Testing the textbook uncertainty estimate for a linear-plus-quadratic potential in three dimensions

(a) A particle in three dimensions has H = −∇² + V with V = 2r² + r/2 (ħ²/2m = 1). E₀ is its lowest energy with angular momentum ℓ = 2. The kinetic energy here is at least (49/4)/⟨r²⟩. Let C be the minimum over s > 0 of F = 49/(4s²) + V(s). Prove or refute the claim E₀ ≥ C.
(b) As in (a), with V = 2r² + 2r.

Bounds, including those on C, are rounded outwards (lower ones down, upper ones up). Gaps and percentages come from the rounded numbers as printed.

(a) Writing ψ = r²Yf(r), with Y a spherical harmonic, makes f a radial function in 7 dimensions, with ∇²f = f″ + 6f′/r and weight r⁶.

Jensen's inequality would settle it if V were convex in r², but r/2 is concave in it. Here F = 2s² + s/2 + 49/(4s²), and
  s²(F − 427/40) = 2s⁴ + s³/2 − 427s²/40 + 49/4 = (s − 31/20)²(2s² + 67s/10 + 42929/15200) + (37479/15200)(s − 923/620)² ≥ 0
while F(25/16) = 625/128 + 25/32 + 3136/625 < 10.6817. So C is at most that, and at least 427/40 = 10.675.

The state f = e^(−a²r²/2) has ⟨rⁿ⁺²⟩/⟨rⁿ⟩ = (n + 7)/(2a²) and ⟨r⟩ = 16/(5√π·a), and kinetic energy 7a²/2. So ⟨H⟩ = 7a²/2 + 7/a² + 8/(5√π·a), which has a minimum near a = 1.21, and a = 6/5 gives E₀ ≤ 126/25 + 175/36 + 4/(3√π) < 10.6534. That is less than C, so the claim is false.

A valid lower bound. For real W(r), integrating ‖f′ + Wf‖² by parts gives H = A†A + U, with A = d/dr + W and U = V + div W − W², where div W = W′ + 6W/r (it is enough to treat f that vanish near r = 0). As A†A ≥ 0, E₀ ≥ inf U, and a number lies under U if the difference can be written with no negative term. With W = br + a, U = (2 − b²)r² + (1/2 − 2ab)r + 7b − a² + 6a/r, and inf U is largest near a = 0.0865 and b = 1.41. For W = 141r/100 + 9/100,
  div W = 987/100 + 27/(50r) and W² = 19881r²/10000 + 1269r/5000 + 81/10000
  U = 119r²/10000 + 1231r/5000 + 98619/10000 + 27/(50r)
  r(U − 1061/100) = 119r³/10000 + 1231r²/5000 − 7481r/10000 + 27/50 = (r − 7/5)²(119r/10000 + 27/98) + 614r²/153125 + r/218750 ≥ 0
so E₀ ≥ 1061/100 = 10.61.

So 10.6100 ≤ E₀ ≤ 10.6534, a gap of 0.41% of the height above the bottom of the well. Numerically (uncertified) E₀ ≈ 10.65133. On the same scale the lower bound misses it by 0.39%, and the upper by 0.019%. C ≈ 10.67842 lies above the numerical E₀ by 0.25% of that scale.

(b) Jensen's inequality would settle it if V were convex in r², but 2r is concave in it. Here F = 2s² + 2s + 49/(4s²), and
  s²(F − 323/25) = 2s⁴ + 2s³ − 323s²/25 + 49/4 = (s − 29/20)²(2s² + 39s/5 + 299/200) + 4(s − 377/250)² + 21013/2000000 ≥ 0
while F(3/2) = 9/2 + 3 + 49/9 = 233/18 < 12.945. So C is at most that, and at least 323/25 = 12.92.

The state f = e^(−a²r²/2) has ⟨rⁿ⁺²⟩/⟨rⁿ⟩ = (n + 7)/(2a²) and ⟨r⟩ = 16/(5√π·a), and kinetic energy 7a²/2. So ⟨H⟩ = 7a²/2 + 7/a² + 32/(5√π·a), which has a minimum near a = 1.28, and a = 4/3 gives E₀ ≤ 56/9 + 63/16 + 24/(5√π) < 12.868. That is less than C, so the claim is false.

A valid lower bound. With W = br + a, U = (2 − b²)r² + (2 − 2ab)r + 7b − a² + 6a/r, and inf U is largest near a = 0.326 and b = 1.41. For W = 7r/5 + 7/20,
  div W = 49/5 + 21/(10r) and W² = 49r²/25 + 49r/50 + 49/400
  U = r²/25 + 51r/50 + 3871/400 + 21/(10r)
  r(U − 507/40) = r³/25 + 51r²/50 − 1199r/400 + 21/10 = (1/25)r(r − 3/2)² + (57/50)(r − 65/48)² + 73/7680 ≥ 0
so E₀ ≥ 507/40 = 12.675.

So 12.675 ≤ E₀ ≤ 12.868, a gap of 1.5% of the height above the bottom of the well. Numerically (uncertified) E₀ ≈ 12.8263. On the same scale the lower bound misses it by 1.2%, and the upper by 0.33%. C ≈ 12.9300 lies above the numerical E₀ by 0.81% of that scale.